Gap of a frustration-free condensate with 2 modes

N bosons with annihilators a, b have the Hamiltonian H/N, where H = 2B₁†B₁ + B₂†B₂ + B₃†B₃ and
B₁ = a² − ab
B₂ = a² − b²
B₃ = ab − b²
Bound the least nonzero level Δ as N → ∞.

All bounds are rounded outwards (lower ones down, upper ones up). The percentage width comes from the printed bounds.

H is a sum of positive terms hᵢⱼ, one for each pair of particles. On monomials in the creation operators it acts by differentiation, and is an integer matrix. Two particles: H = [[6,−2,−2], [−4,3,−2], [−2,−1,4]] on a²,ab,b². So a pair term has norm 8.

Upper bounds. A condensate φ on which every B vanishes has zero energy. Move one boson to an eigenvector of the weighted sum of ∇B∇Bᵀ/|φ|². That state is an eigenstate of H/N up to an error of order 1/√N, so each nonzero eigenvalue x is at least Δ. For example, by amplitudes a:b,
1:1 has [[7,−7], [−7,7]]/2, x(x − 7) = 0, so Δ ≤ 7.

Lower bounds. H² sums products of pair terms that coincide (≥ 0), share one particle (T) or are disjoint (R ≥ 0). If T + tR ≥ κH for n particles and some fixed t, averaging over the n-subsets of N particles gives T + tR(n − 3)/(N − 3) ≥ κH(N − 2)/(n − 2). For large N the left side is at most H², so Δ ≥ κ/(n − 2). For n = 3, κ is the least generalized eigenvalue away from the zero mode. On the class of connected states on which H acts:
a³,a²b,ab²,b³: H = [[18,−4,−2,0], [−12,12,−6,−6], [−6,−6,10,−6], [0,−2,−2,12]], T = [[240,−76,−16,36], [−228,154,−58,−60], [−48,−58,100,−78], [36,−20,−26,102]], κ³ − 32κ² + 323κ − 1024 = 0, κ = 6.557
So Δ ≥ 6.55.
For n = 4, t = 1, κ is the least generalized eigenvalue away from the zero mode. On the class of connected states on which H acts:
a⁴,a³b,a²b²,ab³,b⁴: H = [[36,−6,−2,0,0], [−24,27,−10,−6,0], [−12,−15,22,−12,−12], [0,−6,−8,21,−12], [0,0,−2,−3,24]], T + R = [[1176,−300,−40,60,24], [−1200,858,−324,−120,192], [−240,−486,632,−324,−312], [240,−120,−216,486,−408], [24,48,−52,−102,504]], 11κ⁴ − 1134κ³ + 42216κ² − 668504κ + 3755216 = 0, κ = 13.49
So Δ ≥ 6.74.

Lower bounds on Δ as n grows. Knabe's version uses only the n-particle gap ε and the pair term's norm, and the other columns are κ/(n − 2):
n | largest matrix | gap ε of H ≥ | Knabe (ε − 8)/(n − 2) | t = 0 | t = 1 | t = 100 | seconds
3 | 4 | 13.1 | 51/10 | 6.55 | 6.55 | 6.55 | 0.01
4 | 5 | 20.5 | 25/4 | 6.56 | 6.74 | 6.9942 | 0.01
5 | 6 | 27.58 | 6.52 | 6.56 | 6.82 | 6.9971 | 0.01
7 | 8 | 41.64 | 6.728 | 6.56 | 6.89 | 6.9985 | 0.02
10 | 11 | 62.66 | 6.8325 | 6.56 | 6.930 | 6.99918 | 0.02
15 | 16 | 97.68 | 6.89 | 6.56 | 6.956 | 6.99952 | 0.02
25 | 26 | 167.6 | 6.93 | 6.57 | 6.975 | 6.99973 | 0.02

So 6.99973 ≤ Δ ≤ 7, a width of 0.0039% of the upper bound. A worst state (uncertified) at n = 25, t = 100 has mean composition 50:50%, against 50:50% for the best condensate above.